Rydberg blockade on a king's graph with vacancies (18 atoms), at detuning Δ = 4

18 atoms sit on a square grid of spacing 1 (dots are empty):
  1  2  3  .  .  4
  5  6  .  .  7  8
  9 10 11 12 13 14
 15  . 16 17 18  .
A radius of 1.6 blockades 39 pairs. No such pair may be doubly excited. In units of half the Rabi frequency, H = −Σ σˣᵢ − Δk on the allowed configurations, where k counts excited atoms and Δ = 4. Bound the lowest energy E₀.

Bounds, including those on Hψ/ψ, ⟨k⟩ and the cliques' levels, are rounded outwards (lower ones down, upper ones up) unless marked ≈. Widths come from the printed bounds.

Keeping the blockade only inside the cliques {1,2,5,6}, {3}, {4,7,8}, {9,10,15}, {11,12,16,17}, {13,14,18} enlarges the space, which can only lower the energy. Each clique is then a superatom whose drive grows as √size, with lowest level −(4 + √(16 + 4×4))/2 > −4.829, −(4 + √(16 + 4×3))/2 > −4.646 and −(4 + √(16 + 4×1))/2 > −4.237, so E₀ ≥ −2×4.829 − 3×4.646 − 4.237 = −27.833.

Off-diagonal elements are ≤ 0, so E₀ ≥ min Hψ/ψ for any ψ > 0 (Barta). The N(k) configurations with k excitations leave at most F(k) atoms free to be excited. Take ψ = 1.2ᵏ. Then Hψ/ψ (last column) is lowest for an excited set that leaves the most free:
k | N | such a set | its free atoms | F | −k/1.2 − 4k − 1.2F ≥
0 | 1 | {} | {1…18} | 18 | −21.6
1 | 18 | {3} | {1,4,5,7…18} | 15 | −22.84
2 | 114 | {1,3} | {4,7…18} | 13 | −25.27
3 | 313 | {1,3,4} | {9…18} | 10 | −26.5
4 | 389 | {1,3,4,9} | {11,12,13,14,16,17,18} | 7 | −27.74
5 | 205 | {1,3,4,9,14} | {11,12,16,17} | 4 | −28.97
6 | 38 | {1,3,4,9,11,13} | {} | 0 | −29
So this ψ gives E₀ ≥ −29.00. From above, ψ = 3.5ᵏ weights the rows by N×12.25ᵏ, mostly k = 4 (4.5%), k = 5 (29.1%) and k = 6 (66.1%). The unrounded weights give ⟨k⟩ ≥ 5.609, so E₀ ≤ −(4 + 2/3.5)⟨k⟩ ≤ −25.64.

Now let ψ be any function of k. Barta gives E₀ ≥ −28.67 if every ratio r(k) = ψ(k+1)/ψ(k) has F(k)r(k) ≤ 28.67 − 4k − k/r(k−1). Rounding each down:
  r(0) = 28.67/18 → 1.592
  r(1) = (28.67 − 4 − 1/1.592)/15 → 1.602
  r(2) = (28.67 − 8 − 2/1.602)/13 → 1.493
  r(3) = (28.67 − 12 − 3/1.493)/10 → 1.466
  r(4) = (28.67 − 16 − 4/1.466)/7 → 1.42
  r(5) = (28.67 − 20 − 5/1.42)/4 → 1.287
and finally 28.67 − 24 − 6/1.287 ≈ 0.0080 ≥ 0. This is a tridiagonal eigenproblem with squared off-diagonals (k+1)F(k) = 18, 30, 39, 40, 35, 24. Rayleigh's upper bound replaces F(k) by its mean (k+1)N(k+1)/N(k), giving 18, 2²×114/18 ≈ 25.3, 3²×313/114 ≈ 24.7, 4²×389/313 ≈ 19.9, 5²×205/389 ≈ 13.2, 6²×38/205 ≈ 6.67.

Barta's and Rayleigh's bounds, each optimized separately, with parameters counted after symmetry and widths relative to the 2.5586 that driving provably gains below −24:
  ψ(k), from the two tridiagonal eigenvalues (6 parameters): [−28.6660, −25.6604], 117%
  a factor per excited atom (18 parameters, 0.2 s): [−27.4069, −26.4483], 37%
  × a function of k (23 parameters, 0.1 s): [−27.3412, −26.4494], 35%
  × a factor per free atom (37 parameters, 0.8 s): [−26.6992, −26.5474], 5.9%
  × pair factors at distance 2 in the blockade graph (67 parameters, 2 s): [−26.6696, −26.5478], 4.8%
  eigenvector (all 1078 configurations): [−26.5587, −26.5586]

With 67 parameters, the ψ found by minimizing ⟨H⟩ has min Hψ/ψ ≈ −31.11, while Barta's best ψ has ⟨H⟩ ≈ −26.51.

Eigenvectors also give E₀ ≥ −25.1975 at Δ = 3.75 and −27.9327 at 4.25. By concavity in Δ, the ground state's ⟨k⟩ lies between 4(26.5586 − 25.1975) = 5.4444 and 4(27.9327 − 26.5586) = 5.4964. So a measurement finds one of the 38 maximum independent sets with probability ≥ ⟨k⟩ − 5 ≥ 0.4444 (numerically 0.58).